Testing whether energies add for a soft Coulomb potential in two dimensions

(a) A particle in two dimensions has H = −∇² + V with V = −1/√(1 + r²) − 4/(1 + r²) (ħ²/2m = 1). E₀ is its lowest energy. The ground state has no node, so work among radial states. Here ∇²ψ = ψ″ + ψ′/r, with weight r. Put y = 1/√(1 + r²) ∈ (0, 1], so that y′ = −ry³, r² = 1/y² − 1 and V = −y − 4y². Let e₁ and e₂ be the corresponding energies with V replaced by V₁ = −4y² and by V₂ = −y. Prove or refute the claim E₀ ≥ e₁ + e₂.
(b) A particle in two dimensions has H = −∇² + V with V = −1/√(1 + r²) − 4/(1 + r²) (ħ²/2m = 1). E₀ is its lowest energy with angular momentum ℓ = 1. Writing ψ = re^(iθ)f(r) makes f a radial function in 4 dimensions, with ∇²f = f″ + 3f′/r and weight r³. Put y = 1/√(1 + r²) ∈ (0, 1], so that y′ = −ry³, r² = 1/y² − 1 and V = −y − 4y². Let e₁ and e₂ be the corresponding energies with V replaced by V₁ = −4y² and by V₂ = −y. Prove or refute the claim E₀ ≥ e₁ + e₂.

Bounds are rounded outwards (lower ones down, upper ones up). Percentages and bounds on e₁ + e₂ come from the rounded numbers as printed.

(a) Adding the two Hamiltonians counts the kinetic energy twice, so the claim is not automatic. For real W(r), integrating ‖ψ′ + Wψ‖² by parts gives H = A†A + U, with A = d/dr + W and U = V + div W − W², where div W = W′ + W/r. As A†A ≥ 0, H ≥ inf U, and a number lies under U if the difference can be written with no negative term.

For V₁. With W = ary, U = −a² + ay + (a² − 4)y² + ay³, and inf U is largest near a = 1.24. For W = 5ry/4,
  div W = 5y/4 + 5y³/4 and W² = 25/16 − 25y²/16
  U = −25/16 + 5y/4 − 39y²/16 + 5y³/4
  U + 25/16 = 5y/4 − 39y²/16 + 5y³/4 = (5/4)y(y − 39/40)² + 79y/1280 ≥ 0
so e₁ ≥ −25/16 > −1.57.

For V₂. With W = ary, U = −a² + (a − 1)y + a²y² + ay³, and inf U is largest near a = 0.444. For W = ry/2,
  div W = y/2 + y³/2 and W² = 1/4 − y²/4
  U = −1/4 − y/2 + y²/4 + y³/2
  U + 19/50 = 13/100 − y/2 + y²/4 + y³/2 = (y − 2/5)²(1/5 + y/2) + (9/20)(y − 7/15)² ≥ 0
so e₂ ≥ −19/50 = −0.38.

For V. Take ψ = φ = y^(5/2), so that ψ′/φ = −5ry²/2. Averaging over the normalized φ², ⟨yⁿ⁺²⟩/⟨yⁿ⟩ = (n + 3)/(n + 5) and ⟨y⟩ = 3/4 (a ratio of beta functions), so ⟨y⟩ = 3/4, ⟨y²⟩ = 3/5 and ⟨y⁴⟩ = 3/7. Then
  kinetic = ⟨25y²/4 − 25y⁴/4⟩ = 15/4 − 75/28 = 15/14
  potential = ⟨−y − 4y²⟩ = −3/4 − 12/5 = −63/20
and E₀ ≤ 15/14 − 63/20 = −291/140 < −2.07.

So E₀ ≤ −2.07 < −1.95 ≤ e₁ + e₂, and the claim is false. Numerically (uncertified) e₁ ≈ −1.453, e₂ ≈ −0.328 and E₀ ≈ −2.187, so the sum is off by 19% of the binding energy.

(b) For real W(r), integrating ‖f′ + Wf‖² by parts gives H = A†A + U, with A = d/dr + W and U = V + div W − W², where div W = W′ + 3W/r.

For V₁. With W = r(ay + by²), U = −a² + (3a − 2ab)y + (a² − b² + 2b − 4)y² + (2ab + a)y³ + (b² + 2b)y⁴, and inf U is largest near a = 0.531 and b = 0.696. For W = r(y/2 + 5y²/6),
  div W = 3y/2 + 5y²/3 + y³/2 + 5y⁴/3 and W² = 1/4 + 5y/6 + 4y²/9 − 5y³/6 − 25y⁴/36
  U = −1/4 + 2y/3 − 25y²/9 + 4y³/3 + 85y⁴/36
  U + 11/36 = 1/18 + 2y/3 − 25y²/9 + 4y³/3 + 85y⁴/36 = (y − 1/2)²(3/16 + 133y/36 + 85y²/36) + (5/36)(y − 1/4)² ≥ 0
so e₁ ≥ −11/36 > −0.306.

For V₂. With W = ary, U = −a² + (3a − 1)y + a²y² + ay³, and inf U is largest near a = 0.309. For W = ry/3,
  div W = y + y³/3 and W² = 1/9 − y²/9
  U = −1/9 + y²/9 + y³/3
  U + 1/9 = y²/9 + y³/3 ≥ 0
so e₂ ≥ −1/9 > −0.112.

For V. Take f = φ = y^(5/2), so that f′/φ = −5ry²/2. Averaging over the normalized φ², ⟨yⁿ⁺²⟩/⟨yⁿ⟩ = (n + 1)/(n + 5) and ⟨y⟩ = 3/8 (a ratio of beta functions), so ⟨y⟩ = 3/8, ⟨y²⟩ = 1/5 and ⟨y⁴⟩ = 3/35. Then
  kinetic = ⟨25y²/4 − 25y⁴/4⟩ = 5/4 − 15/28 = 5/7
  potential = ⟨−y − 4y²⟩ = −3/8 − 4/5 = −47/40
and E₀ ≤ 5/7 − 47/40 = −129/280 < −0.460.

So E₀ ≤ −0.460 < −0.418 ≤ e₁ + e₂, and the claim is false. Numerically (uncertified) e₁ ≈ −0.2266, e₂ ≈ −0.1002 and E₀ ≈ −0.6585, so the sum is off by 50% of the binding energy.